Moment hierarchy for the spin-1/2 anisotropic XY model in a field on a partly diamond-decorated hyperhoneycomb lattice, J = (1, 0.2, 0.4), η = 0.25, h = 0.5

Spins 1/2 with Pauli matrices X, Y, Z sit on the infinite hyperhoneycomb lattice with each bond of one kind replaced by a bonded pair of sites, each joined to both its ends. Its 3D cell has eight sites (A1 to A4, B1 to B4), and A2(0,1,0) is A2 shifted by (0,1,0) cells. Each cell's 14 bonds form three symmetry classes:
class 1, J₁ = 1: A1–B3, A1–B4, A2–B1, A2–B2, A3–B1, A3–B2, A4–B3, A4–B4 (making squares)
class 2, J₂ = 0.2: B1–B2, B3–B4 (making dimers)
class 3, J₃ = 0.4: A1–A2, A1–A2(0,1,0), A3–A4(0,0,−1), A3–A4(1,0,−1) (original bonds, making chains)
H = Σ J (XᵢXⱼ + η YᵢYⱼ) − h Σ Zᵢ counts each bond once, with η = 0.25 and h = 0.5. Bound the ground-state energy per site, e.

Bounds and proved ranges are rounded outwards (lower ends down, upper ends up), and the levels in the term-by-term sum down. Gaps and percentages come from the printed numbers.

Let x₁, x₂, x₃ be the means of ⟨XX⟩ over each class, y₁, y₂, y₃ those of ⟨YY⟩ over each class and m(A), m(B) those of ⟨Z⟩ over each letter's sites. Then e = x₁ + 0.05 x₂ + 0.2 x₃ + 0.25 y₁ + 0.0125 y₂ + 0.05 y₃ − 0.25 m(A) − 0.25 m(B). Let each bond take the field (5/28)|J| from an A site and (5/22)|J| from a B site. One bond splits into blocks with ZZ = −1 and 1, with levels ±√(1.25² + (15/308)²), ±√(0.75² + (125/308)²) in class 1; −0.25, 0.25, ±√(0.15² + (1/11)²) in class 2; −0.5, 0.5, ±√(0.3² + (1/7)²) in class 3. Term by term, e ≥ −1.251 − (1/4) × 0.25 − (1/2) × 0.5 = −1.5635.

Any state bounds e from above. These repeat a unit along the given cell vectors, perhaps with commuting or disjoint gates on top, so that interval arithmetic can evaluate them on the infinite lattice.
optimized unit | repeated by | e ≤
eight unentangled spins | (1,0,0) (0,1,0) (0,0,1) | −1.2068
eight spins with 14 commuting gates exp(−iθSᶻSᶻ), one a bond, in local axes | (1,0,0) (0,1,0) (0,0,1) | −1.2147
one 16-site cluster | (1,1,0) (1,0,−1) (1,−1,0) | −1.2147
one 16-site cluster joined by two 4-site gates | (1,1,0) (1,0,−1) (1,−1,0) | −1.2149

The matrix ⟨P†Q⟩ over any list of operators is positive semidefinite in every state. A ground state averaged over symmetries keeps its energy, so entries can be equated under translations and 32 point operations, and many vanish or coincide by spin symmetries and time reversal. Optimizing over the remaining entries, or moments, is a semidefinite program, whose dual certificate is verified in interval arithmetic. Lists are centred on A1 and B1, with 1 included, and reach is the sum of an operator's sites' distances from the centre, in bonds. For example, with A1, B3, A2, B4 as sites 0 to 3, the matrix's real part includes
P \ Q | X₀ | X₁ | X₂ | iZ₀Y₂ | iZ₀Y₃
X₀ | 1 | x₁ | x₃ | y₃ | y₁
X₁ | x₁ | 1 | ⟨X₁X₂⟩ | 0 | 0
X₂ | x₃ | ⟨X₁X₂⟩ | 1 | −⟨Z₀Z₂⟩ | 0
iZ₀Y₂ | y₃ | 0 | −⟨Z₀Z₂⟩ | 1 | ⟨Y₂Y₃⟩
iZ₀Y₃ | y₁ | 0 | 0 | ⟨Y₂Y₃⟩ | 1

rung | operators added (how many at each centre) | moments | e ≥ | relative gap to −1.2149 | seconds
1 | X, Y, Z to reach 1 (15+12); H's own bond strings to reach 1 (8+6) | 32 | −1.2406 | 2.1% | <0.1
2 | X, Y, Z to reach 2 (36+24); H's own bond strings to reach 4 (30+18) | 194 | −1.2388 | 2.0% | <0.1
3 | other Pauli strings on bonds to reach 2 (35+35) | 294 | −1.2167 | 0.15% | 0.1
4 | products of spins two steps apart to reach 3 (108+81) | 704 | −1.2156 | 0.058% | 0.6
5 | three-spin products to reach 2 (162+81) | 893 | −1.2153 | 0.033% | 2
6 | H's own bond strings to reach 6 (58+50); other Pauli strings on bonds to reach 4 (105+63); three-spin products to reach 4 (405+324) | 3975 | −1.2152 | 0.025% | 33
Three-spin products live on connected triples.

Starting from rung 5's −1.2153, each group of operators is either dropped or extended by one shell, and the extensions' gains were used to choose rung 6:
operators | e ≥ if dropped | next reach (how many) | moments | e ≥ if extended
X, Y, Z | −1.2153 | 3 (66+60) | 1555 | −1.2153
H's own bond strings | −1.2154 | 5 (54+42) | 1486 | −1.2153
other Pauli strings on bonds | −1.2153 | 3 (91+63) | 1539 | −1.2153
products of spins two steps apart | −1.2156 | not run | – | –
three-spin products | −1.2156 | 3 (378+216) | 2000 | −1.2152

Rung 6 raises the −1.5635 found by hand to −1.2152, with a separate certificate that isn't printed. So −1.2152 ≤ e ≤ −1.2149. Diagonalizing 16 sites with periods (1,1,0) (1,0,−1) (1,−1,0) gives an uncertified −1.2150. Minimizing and maximizing a mean under rung 5 and e ≤ −1.2149 bounds it too.
symmetry-averaged mean | rung 6, uncertified | best trial state | proved range
x₁ | −0.943 | −0.943 | −0.952 to −0.933
x₂ | 0.923 | 0.923 | 0.906 to 0.937
x₃ | −0.959 | −0.959 | not run
y₁ | −0.079 | −0.078 | not run
y₂ | 0.011 | 0.010 | not run
y₃ | −0.021 | −0.017 | not run
m(A) | 0.165 | 0.166 | not run
m(B) | 0.257 | 0.257 | 0.228 to 0.285
XX on A1–A4 (2 steps) | 0.960 | not run | 0.949 to 0.968
XX on A1–B1 (2 steps) | 0.940 | not run | 0.930 to 0.949
XX on A1–A3 (3 steps) | −0.959 | not run | −0.969 to −0.947
XX on A1–B3(0,1,0) (3 steps) | −0.940 | not run | not run
XX on A1–A4(1,0,0) (4 steps) | 0.959 | not run | not run

At other values of h, rung 5 and a state with commuting gates, its repeating unit and angles chosen afresh for each row, give these bounds, beside some of the rung's uncertified means:
h | e ≥ | e ≤ | relative gap | m(A) | m(B) | XX on A1–A4
0.1 | −1.1651 | −1.1644 | 0.060% | 0.03 | 0.05 | 0.98
0.3 | −1.1817 | −1.1811 | 0.051% | 0.10 | 0.15 | 0.97
0.7 | −1.2663 | −1.2656 | 0.055% | 0.24 | 0.36 | 0.93
0.9 | −1.3352 | −1.3343 | 0.067% | 0.32 | 0.46 | 0.89
1.3 | −1.5296 | −1.5278 | 0.12% | 0.54 | 0.66 | 0.72